The best order of 6 unequal ions in a quartic well

6 classical particles move on the x axis: 2 of kind A (charge q = 1, trap energy 0.25x⁴), 2 of kind B (charge q = 2, trap energy 0.5x⁴) and 2 of kind C (charge q = 9, trap energy 2.25x⁴). A pair at distance r adds qq′/r. Find the order in the ground state, and enclose its energy E₀.

Bounds, including the cost of other orders, are rounded outwards (lower ones down, upper ones up), and the closest rival's energy down and its slack up. Percentages come from the printed bounds.

In a fixed order each pair energy is convex in x′ − x, so it lies above its tangent at trial positions, a constant force qq′/r². The particles then decouple. With G the net force on one from the others, minimizing qx⁴/4 − Gx gives E ≥ E_trial − Σ [qx⁴/4 − Gx + ¾(G⁴/q)^(1/3)] for that whole order. Take ACBBCA at −2.295, −1.373, −0.315, 0.315, 1.373, 2.295. For each later particle, a row gives the distance, the pair energy and the force on that particle.
A₁ | 0.922, 9.76139, 10.587 | 1.98, 1.0101, 0.51 | 2.61, 0.76628, 0.294 | 3.668, 2.45365, 0.669 | 4.59, 0.21786, 0.047
C₂ | 1.058, 17.01323, 16.081 | 1.688, 10.66351, 6.317 | 2.746, 29.49745, 10.742 | 3.668, 2.45365, 0.669
B₃ | 0.63, 6.34921, 10.078 | 1.688, 10.66351, 6.317 | 2.61, 0.76628, 0.294
B₄ | 1.058, 17.01323, 16.081 | 1.98, 1.0101, 0.51
C₅ | 0.922, 9.76139, 10.587
particle | G | qx³ | slack
A₁ | −12.107 | −12.088 | 1.2×10⁻⁵
C₂ | −23.222 | −23.295 | 5.2×10⁻⁵
B₃ | −0.098 | −0.063 | 0.00095
B₄ | 0.098 | 0.063 | 0.00095
C₅ | 23.222 | 23.295 | 5.2×10⁻⁵
A₆ | 12.107 | 12.088 | 1.2×10⁻⁵
The rows' pair energies sum to 14.20928 + 59.62784 + 17.779 + 18.02333 + 9.76139, and the trap adds 29.87232. The minimum for ACBBCA is therefore in [149.2711, 149.2732].

trial for ACBBCA | lower | upper | gap/E₀
equal spacing 0.9 from −2.25, matched to the equilibrium | 106 | 152 | 31%
equilibrium rounded to 0.1 | 146.9 | 149.5 | 1.7%
equilibrium rounded to 0.01 | 148.50 | 149.28 | 0.52%
equilibrium rounded to 0.001 | 149.2711 | 149.2732 | 0.0014%

The closest rival, ACABBC, taken at −2.306, −1.39, −0.509, −0.019, 0.576, 1.59, has the unbalanced forces 0.01, −0.053, −0.034, 0.037, 0.007, 0.039, so it can't go below its energy less its slack, 149.736 − 0.009 = 149.727. Certifying all 48 orders (up to reflection) at their equilibria, in interval arithmetic, took 0.1 s. The table has the lowest 14 and the highest two.
rank | order | spacings | E, at least
1 | ACBBCA | 0.92, 1.06, 0.63, 1.06, 0.92 | 149.2731
2 | ACABBC | 0.92, 0.88, 0.49, 0.60, 1.01 | 149.736
3 | ACBBAC | 0.92, 1.03, 0.60, 0.49, 0.87 | 149.763
4 | ACBABC | 0.92, 1.02, 0.48, 0.48, 1.01 | 149.873
5 | ACBACB | 0.93, 1.07, 0.53, 0.93, 1.01 | 150.004
6 | ACABCB | 0.93, 0.92, 0.53, 1.09, 1.01 | 150.021
7 | BCABAC | 1.00, 0.90, 0.50, 0.49, 0.88 | 150.41
8 | CABBAC | 0.85, 0.47, 0.57, 0.47, 0.85 | 150.42
9 | AACBBC | 0.39, 0.84, 1.07, 0.63, 1.04 | 150.46
10 | BCAABC | 1.00, 0.89, 0.38, 0.48, 1.02 | 150.53
11 | CABABC | 0.85, 0.47, 0.45, 0.46, 0.99 | 150.56
12 | BCBAAC | 1.00, 1.05, 0.48, 0.38, 0.87 | 150.59
13 | CAABBC | 0.84, 0.36, 0.45, 0.57, 0.99 | 150.60
14 | CBAABC | 0.98, 0.45, 0.35, 0.45, 0.98 | 150.77
47 | BABACC | 0.43, 0.42, 0.45, 0.86, 1.66 | 156.13
48 | BAABCC | 0.42, 0.32, 0.42, 1.00, 1.66 | 156.48
The first equilibrium's energy is at most 149.2732. So 149.2731 ≤ E₀ ≤ 149.2732, and the ground state is ACBBCA. Any inequivalent order costs at least 0.46 more, about 0.31% of E₀.